Two strictly correlated electrons in a dome-shaped cloud with a power-law core

In continuous three-dimensional space, two electrons have a density ρ that is the sum of a part ∝ (1 + r²/4)⁻⁴, holding 0.5, and a part ∝ (1 − r²/100) for r < 10, holding 1.5. Pairs at distance d repel with w = 1/d. V is the least mean repulsion of any plan, a joint distribution of the two positions with density ρ.

Bounds on the repulsion are rounded outwards (lower ones down, upper ones up). Gaps come from the printed numbers.

The distance is at most r₁ + r₂, with equality on opposite sides of the centre. Its mean is therefore at most ∫rρ ≈ 0.5·1.698 + 1.5·6.25 ≈ 10.22, and as w is falling and convex, V ≥ w(∫rρ) ≥ 0.0978. Placing the second electron at −r₁ gives V ≤ ∫ρ/(4r) ≤ 0.1765. Convexity also makes it best to match small radii with large ones, since swapping partners brings two distances closer together whenever one pair has both larger radii. With N(r) the mean number within r, the optimal plan has N(r₁) = t and N(r₂) = 2 − t, for t uniform in (0, 1). The two radii meet at r = 5.47.

To bound its energy, cut t into K equal slices. Since w is convex, a pair's mean repulsion in a slice is at least w at its mean distance (Jensen), and at most the chord of w there, drawn across all distances that the positions' ranges allow (w at the least, if they are unbounded). For K = 5, with the chords from unrounded radii:
t | inner radius | outer radius | mean distance | repulsion ≥ | ≤
0 to 0.2 | 0 to 1.25 | 8.48 to ∞ | 0.854 + 9.03 | 0.1011 | 0.1179
0.2 to 0.4 | 1.25 to 2.07 | 7.69 to 8.48 | 1.636 + 8.076 | 0.1029 | 0.1037
0.4 to 0.6 | 2.07 to 3.36 | 6.98 to 7.69 | 2.684 + 7.333 | 0.0998 | 0.1009
0.6 to 0.8 | 3.36 to 4.55 | 6.26 to 6.98 | 3.98 + 6.62 | 0.0943 | 0.0951
0.8 to 1 | 4.55 to 5.47 | 5.47 to 6.26 | 5.03 + 5.87 | 0.0917 | 0.0923

Averaging over the slices, with the last upper bound standing for V in gap/V:
K | V ≥ | V ≤ | gap/V | time
1 | 0.0978 | 0.1827 | 87% | <0.01 s
2 | 0.0979 | 0.1177 | 20% | <0.01 s
5 | 0.09796 | 0.10198 | 4.1% | 0.01 s
20 | 0.09801 | 0.09846 | 0.46% | 0.04 s
100 | 0.098011 | 0.098061 | 0.051% | 0.2 s
500 | 0.0980121 | 0.0980238 | 0.012% | 0.8 s

The dual certificate is the Kantorovich potential u, with u′(r) = w′(r + f), where f is the partner's radius, and u(∞) = 0. Then u(r₁) + u(r₂) − w(d) is greatest on the plan, where it equals 0.1952, so V = ∫ρu − 0.1952. Uncertified values:
r | N(r) | f | w(r + f) | u(r) | u(f)
0.37 | 0.010 | 9.70 | 0.0993 | 0.1922 | 0.1024
0.67 | 0.051 | 9.29 | 0.1004 | 0.1892 | 0.1064
1.1 | 0.157 | 8.679 | 0.1023 | 0.1848 | 0.1127
1.6 | 0.294 | 8.09 | 0.1032 | 0.1795 | 0.1189
2.4 | 0.458 | 7.48 | 0.1012 | 0.1711 | 0.1253
3.4 | 0.606 | 6.95 | 0.0966 | 0.1613 | 0.1305
4.3 | 0.752 | 6.43 | 0.0932 | 0.1532 | 0.1352
5 | 0.892 | 5.91 | 0.0917 | 0.1472 | 0.1396
5.7 | 1.055 | 5.24 | 0.0914 | 0.1414 | 0.1452
6.6 | 1.294 | 4.033 | 0.0940 | 0.1337 | 0.1555
7.7 | 1.602 | 2.064 | 0.1024 | 0.1231 | 0.1746
8.7 | 1.847 | 1.08 | 0.1022 | 0.1125 | 0.1849